Cluster expansion of a lattice gas on the fluorite lattice: how to share the energy among clusters

The infinite fluorite lattice has sites (0,0,0) of type A and (1,1,−1), (1,1,1) of type B, repeated with periods (2,2,0), (2,0,2) and (0,2,2), with metric R² = x² + y² + z². Each site has an occupation n = 0 or 1, and H = Σ V nᵢnⱼ + Σ W nᵢnⱼnₖ − Σ μ nᵢ, counting each pair once, with couplings labelled by symmetry class. W₁ acts on every image of the triangle (0,0,0), (−1,1,1), (1,1,1) (4 per site). W₂ acts on every image of the triangle (0,0,0), (2,2,0), (1,1,1) (4 per site).

class | R² | example | pairs per site
1 | 3 | (0,0,0) to (1,1,1), A–B | 8/3
2 | 4 | (−1,1,1) to (1,1,1), B–B | 2

Bound the ground-state energy per site, E₀, for (V₁, V₂, W₁, W₂, μ) = (4, 4, 1, 1, 18), (3, 2, −1, 1, 20) and (4, −1, −1, 1, 25).

With spatial averages θ = ⟨n⟩, P = ⟨nᵢnⱼ⟩ and T = ⟨nᵢnⱼnₖ⟩, the energy per site is E = (8/3)V₁P₁ + 2V₂P₂ + 4W₁T₁ + 4W₂T₂ − (1/3)μθ_A − (2/3)μθ_B. If a cluster's energy ε averages to E over its symmetry images, then E₀ ≥ min ε. Equal shares divide each coefficient by the number of such terms in the cluster. Optimized shares, from a linear program, move weight between terms that are congruent under the lattice's symmetries. Consistent marginals also allow differences of congruent products that are not in H, which average to zero too. Every bound is checked exactly on all states. The clusters need not be nested, and a site's letter also stands for its value.

sites | cluster | terms in θ_A, θ_B, P₁, P₂, T₁, T₂ | states up to symmetry
4 | a (1,1,−1), b (0,0,0), c (2,2,0), d (1,1,1) | 2, 2, 4, 1, 2, 2 | 9
7 | a (1,1,−1), b (0,0,0), c (2,2,0), d (1,−1,1), e (1,1,1), f (3,1,1), g (2,0,2) | 3, 4, 9, 3, 6, 6 | 40
9 | a (2,−2,0), b (0,0,0), c (4,0,0), d (2,2,0), e (1,−1,1), f (3,−1,1), g (1,1,1), k (3,1,1), l (2,0,2) | 5, 4, 12, 4, 8, 12 | 102
11 | a (1,1,−1), b (0,0,0), c (2,2,0), d (1,−1,1), e (−1,1,1), f (1,1,1), g (3,1,1), k (1,3,1), l (2,0,2), m (0,2,2), o (1,1,3) | 4, 7, 16, 6, 12, 12 | 180
14 | a (2,0,−2), b (1,−1,−1), c (3,−1,−1), d (1,1,−1), e (3,1,−1), f (2,−2,0), g (0,0,0), k (4,0,0), l (2,2,0), m (1,−1,1), o (3,−1,1), p (1,1,1), r (3,1,1), s (2,0,2) | 6, 8, 24, 12, 24, 24 | 554

The 7-site cluster can be checked by hand. The table below lists its states up to symmetry, with their sums of the terms in θ_A, θ_B, P₁, P₂, T₁, T₂, and their energies.
For (4, 4, 1, 1, 18), equal shares for (θ_A, θ_B, P₁, P₂, T₁, T₂) are (−2, −3, 32/27, 8/3, 2/3, 2/3), which gives ε₁ ≥ −9. Adding (25/27)(a + d + f) − (25/9)e − (5/27)(ab + ac + bd + cf + dg + fg) + (10/27)(be + ce + eg), which averages to 0, gives ε₁′ ≥ −56/9.
For (3, 2, −1, 1, 20), equal shares are (−20/9, −10/3, 8/9, 4/3, −2/3, 2/3), which gives ε₂ ≥ −94/9. Adding (2/27)(a + d + f) − (2/9)e, which averages to 0, gives ε₂′ ≥ −92/9.
For (4, −1, −1, 1, 25), equal shares are (−25/9, −25/6, 32/27, −2/3, −2/3, 2/3), which gives ε₃ ≥ −173/9.

abcdefg | sums of its terms | 27ε₁ | 27ε₁′ | 9ε₂ | 27ε₂′ | 54ε₃
0000000 | 0, 0, 0, 0, 0, 0 | 0 | 0 | 0 | 0 | 0
0000001 | 1, 0, 0, 0, 0, 0 | −54 | −54 | −20 | −60 | −150
0000010 | 0, 1, 0, 0, 0, 0 | −81 | −56 | −30 | −88 | −225
0000011 | 1, 1, 1, 0, 0, 0 | −103 | −83 | −42 | −124 | −311
0000100 | 0, 1, 0, 0, 0, 0 | −81 | −156 | −30 | −96 | −225
0000101 | 1, 1, 1, 0, 0, 0 | −103 | −168 | −42 | −132 | −311
0000110 | 0, 2, 0, 1, 0, 0 | −90 | −140 | −48 | −148 | −486
0000111 | 1, 2, 2, 1, 1, 0 | −62 | −107 | −58 | −178 | −544
0001010 | 0, 2, 0, 0, 0, 0 | −162 | −112 | −60 | −176 | −450
0001011 | 1, 2, 2, 0, 0, 0 | −152 | −112 | −64 | −188 | −472
0001110 | 0, 3, 0, 2, 0, 0 | −99 | −124 | −66 | −200 | −747
0001111 | 1, 3, 3, 2, 2, 0 | −21 | −46 | −74 | −224 | −777
0010001 | 2, 0, 0, 0, 0, 0 | −108 | −108 | −40 | −120 | −300
0010011 | 2, 1, 2, 0, 0, 1 | −107 | −92 | −48 | −142 | −361
0010101 | 2, 1, 2, 0, 0, 1 | −107 | −162 | −48 | −150 | −361
0010111 | 2, 2, 4, 1, 2, 2 | 2 | −38 | −56 | −172 | −530
0011000 | 1, 1, 0, 0, 0, 0 | −135 | −110 | −50 | −148 | −375
0011001 | 2, 1, 1, 0, 0, 0 | −157 | −137 | −62 | −184 | −461
0011010 | 1, 2, 1, 0, 0, 0 | −184 | −139 | −72 | −212 | −536
0011011 | 2, 2, 3, 0, 0, 1 | −156 | −121 | −70 | −206 | −522
0011100 | 1, 2, 1, 1, 0, 0 | −112 | −152 | −60 | −184 | −572
0011101 | 2, 2, 3, 1, 1, 1 | −66 | −101 | −64 | −196 | −594
0011110 | 1, 3, 2, 2, 1, 0 | −71 | −91 | −76 | −230 | −805
0011111 | 2, 3, 5, 2, 3, 2 | 43 | 23 | −72 | −218 | −763
0110001 | 3, 0, 0, 0, 0, 0 | −162 | −162 | −60 | −180 | −450
0110011 | 3, 1, 2, 0, 0, 1 | −161 | −146 | −68 | −202 | −511
0110101 | 3, 1, 3, 0, 0, 3 | −93 | −138 | −48 | −150 | −375
0110111 | 3, 2, 5, 1, 2, 4 | 16 | −14 | −56 | −172 | −544
0111010 | 2, 2, 2, 0, 0, 0 | −206 | −166 | −84 | −248 | −622
0111011 | 3, 2, 4, 0, 0, 2 | −160 | −130 | −76 | −224 | −572
0111110 | 2, 3, 4, 2, 2, 1 | −25 | −40 | −80 | −242 | −827
0111111 | 3, 3, 7, 2, 4, 5 | 125 | 110 | −64 | −194 | −713
1001010 | 0, 3, 0, 0, 0, 0 | −243 | −168 | −90 | −264 | −675
1001011 | 1, 3, 2, 0, 0, 0 | −233 | −168 | −94 | −276 | −697
1001110 | 0, 4, 0, 3, 0, 0 | −108 | −108 | −84 | −252 | −1008
1001111 | 1, 4, 3, 3, 2, 0 | −30 | −30 | −92 | −276 | −1038
1011011 | 2, 3, 4, 0, 0, 1 | −205 | −150 | −92 | −270 | −683
1011111 | 2, 4, 6, 3, 4, 2 | 84 | 84 | −88 | −264 | −996
1111011 | 3, 3, 6, 0, 0, 3 | −159 | −114 | −84 | −246 | −633
1111111 | 3, 4, 9, 3, 6, 6 | 234 | 234 | −72 | −216 | −882

For (4, 4, 1, 1, 18), take particles only at (0,0,0), (1,1,1), (3,3,1), (3,1,3), (1,3,3), with periods (4,0,0), (0,4,0), (0,0,4) (12-site cell, space group P-43m). Its moments (θ_A, θ_B, P₁, P₂, T₁, T₂) are (1/4, 1/2, 1/8, 0, 0, 0), so E₀ ≤ −37/6. The table gives a lowest state of each cluster under equal shares, and its lower bounds. Gaps, in brackets, are relative to the ordering energy (a uniformly random configuration’s energy minus this one’s), −10/3 + 37/6 = 17/6. Consistent marginals gain nothing over optimized shares on these clusters. An entry “same” repeats the bound to its left.

sites | lowest state | equal | optimized
4 | 0011 | −19/3 (5.9%) | same
7 | 1001010 | −9 (100%) | −56/9 (2.0%)
9 | 001101100 | −298/45 (16%) | −56/9 (2.0%)
11 | 10011011001 | −72/7 (145%) | −37/6
14 | 00110011010010 | −56/9 (2.0%) | same

So E₀ = −37/6. On 7 sites equal shares pick 1001010, which, averaged over the cluster's symmetries, gives ⟨e⟩ = 0 but ⟨a⟩ = 1, although these are congruent.

For (3, 2, −1, 1, 20), take vacancies only where y ≡ 0 mod 4 (6-site cell, space group P4/mmm). Its moments are (1/2, 1, 1/2, 1, 1/2, 1/6), so E₀ ≤ −10. Gaps, in brackets, are relative to the ordering energy, −7 + 10 = 3. Consistent marginals gain nothing over optimized shares on these clusters.

sites | lowest state | equal | optimized
4 | 1011 | −32/3 (22%) | same
7 | 1001011 | −94/9 (15%) | −92/9 (7.4%)
9 | 011011110 | −31/3 (11%) | −92/9 (7.4%)
11 | 10011011011 | −487/42 (53%) | −10
14 | 01111011011110 | −92/9 (7.4%) | same

So E₀ = −10.

For (4, −1, −1, 1, 25), take vacancies only at (0,0,0), (2,2,0), (0,2,2), with periods (4,0,0), (0,4,0), (0,0,4) (12-site cell, space group Pm-3m). Its moments are (1/4, 1, 1/4, 1, 1/4, 0), so E₀ ≤ −229/12. Gaps, in brackets, are relative to the ordering energy, −31/3 + 229/12 = 35/4. Consistent marginals gain nothing over optimized shares on these clusters.

sites | lowest state | equal | optimized
4 | 1011 | −39/2 (4.8%) | same
7 | 1001111 | −173/9 (1.6%) | same
9 | 011011110 | −175/9 (4.1%) | −173/9 (1.6%)
11 | 10011111011 | −229/12 | same
14 | 01111011011110 | −173/9 (1.6%) | same

So E₀ = −229/12. On 9 sites equal shares pick 011011110, which gives ⟨aef⟩ = 1/2 but ⟨efl⟩ = 0.

The linear programs for the two largest clusters took 0.08 s on 11 sites and 0.3 s on 14 sites.